Chiral Rabi model with a Kerr term: fifth level of a sector

A doublet (σz = ±1, σ₊ = σ₋† = |↑⟩⟨↓|) couples to untruncated oscillators a and b. In units of a's quantum,
H = a†a + b†b + 0.05a†²a² + 0.2(aσ₊ + a†σ₋) + 0.2(b†σ₊ + bσ₋).
Enclose the fifth-lowest eigenvalue E among the states that H connects to |0,0,↓⟩ (no quanta in a, none in b).

Bounds are rounded outwards (lower ones down, upper ones up). Gaps and percentage errors come from the printed numbers.

aσ₊ annihilates |0,0,↓⟩, and b†σ₊ and a†σ₋ alternately generate |0,0,↓⟩, |0,1,↑⟩, |1,1,↓⟩, |1,2,↑⟩, |2,2,↓⟩, …. In this chain d(n) = ⟨n|H|n⟩ and β(n) = ⟨n−1|H|n⟩², counting sites from 0.
|j,j,↓⟩: d(2j) = j + j + 0.05j(j−1) = 0.05j² + 1.95j, β(2j) = 0.04j.
|j,j+1,↑⟩: d(2j+1) = j + (j+1) + 0.05j(j−1) = 0.05j² + 1.95j + 1, β(2j+1) = 0.04(j+1).
Thus d = 0, 1, 2, 3, 4.1, 5.1, 6.3, 7.3, … and β = 0, 0.04, 0.04, 0.08, 0.08, 0.12, 0.12, 0.16, ….

For any weight q > 0, a link can lower the energy by at most qψ(n)² + (β/q)ψ(n−1)², by a completed square. So H ≥ diag R, with R(n) = d(n) − q(n) − β(n+1)/q(n+1) and q(0) = 0. For the tail, q(2j) = 0.64j and q(2j+1) = 0.32(j+1) give
R(2j) = 0.05j² + 1.95j − 0.64j − 0.125 = 0.05j² + 1.31j − 0.125,
R(2j+1) = 0.05j² + 1.95j + 1 − 0.32(j+1) − 0.0625 = 0.05j² + 1.63j + 0.6175.
Beyond site 7, R(n) ≥ R(8) = 5.915 ≥ x = 4.056, so there the pivots of H − x, eliminated inwards by p(n) = d(n) − x − β(n+1)/p(n+1), are at least q(n). From q(8) = 2.56, rounding down:
p(7): 3.244 − 0.16/2.56 → 3.181
p(6): 2.244 − 0.16/3.181 → 2.193
p(5): 1.044 − 0.12/2.193 → 0.989
p(4): 0.044 − 0.12/0.989 → −0.078
p(3): −1.056 + 0.08/0.078 → −0.031
p(2): −2.056 + 0.08/0.031 → 0.524
p(1): −3.056 − 0.04/0.524 → −3.133
p(0): −4.056 + 0.04/3.133 → −4.044
With four negative pivots, Sylvester's law of inertia allows at most four levels below x, so E ≥ 4.056.

Cutting the chain after site 7 can only raise each level (Ritz). At x = 4.058, rounding up:
p(7): 3.242 → 3.242
p(6): 2.242 − 0.16/3.242 → 2.193
p(5): 1.042 − 0.12/2.193 → 0.988
p(4): 0.042 − 0.12/0.988 → −0.079
p(3): −1.058 + 0.08/0.079 → −0.045
p(2): −2.058 + 0.08/0.045 → −0.28
p(1): −3.058 + 0.04/0.28 → −2.915
p(0): −4.058 + 0.04/2.915 → −4.044
Five are negative, so E < 4.058.

Likewise, with more digits and enough sites to converge, for levels 1 to 6:
level | uncoupled | lower | upper
1 | 0 | −0.0393 | −0.0392
2 | 1 | 0.9984 | 0.9985
3 | 2 | 1.9624 | 1.9625
4 | 3 | 3.0041 | 3.0042
5 | 4.1 | 4.0571 | 4.0572
6 | 5.1 | 5.1148 | 5.1149
Levels 2 and 3 stay at least 0.963 apart.

Levels 4 to 6 have the mean spacing D ≈ 1.06. Each row is a separate certificate, whose pivots keep more digits than the worked ones.
last site kept | lower (pivots) | upper (chain cut there) | gap/D | time
4 | 4.05 | 4.18 | 0.12 | 4 ms
5 | 4.0563 | 4.0626 | 0.0059 | 4 ms
6 | 4.05694 | 4.05727 | 3.1e-4 | 4 ms
7 | 4.0571431 | 4.0571456 | 2.4e-6 | 5 ms
8 | 4.057144167 | 4.057144207 | 3.8e-8 | 6 ms

The uncertified eigenvector's largest weights are 83.0% on |2,2,↓⟩, 10.2% on |2,3,↑⟩ and 6.4% on |1,2,↑⟩, with ⟨a†a⟩ ≈ 1.94, ⟨b†b⟩ ≈ 2.10 and ⟨σz⟩ ≈ −0.668. Second-order perturbation theory about site 4 gives 4.1 + 0.08/1.1 − 0.12/1 ≈ 4.0527, which is too low by 0.42% of D.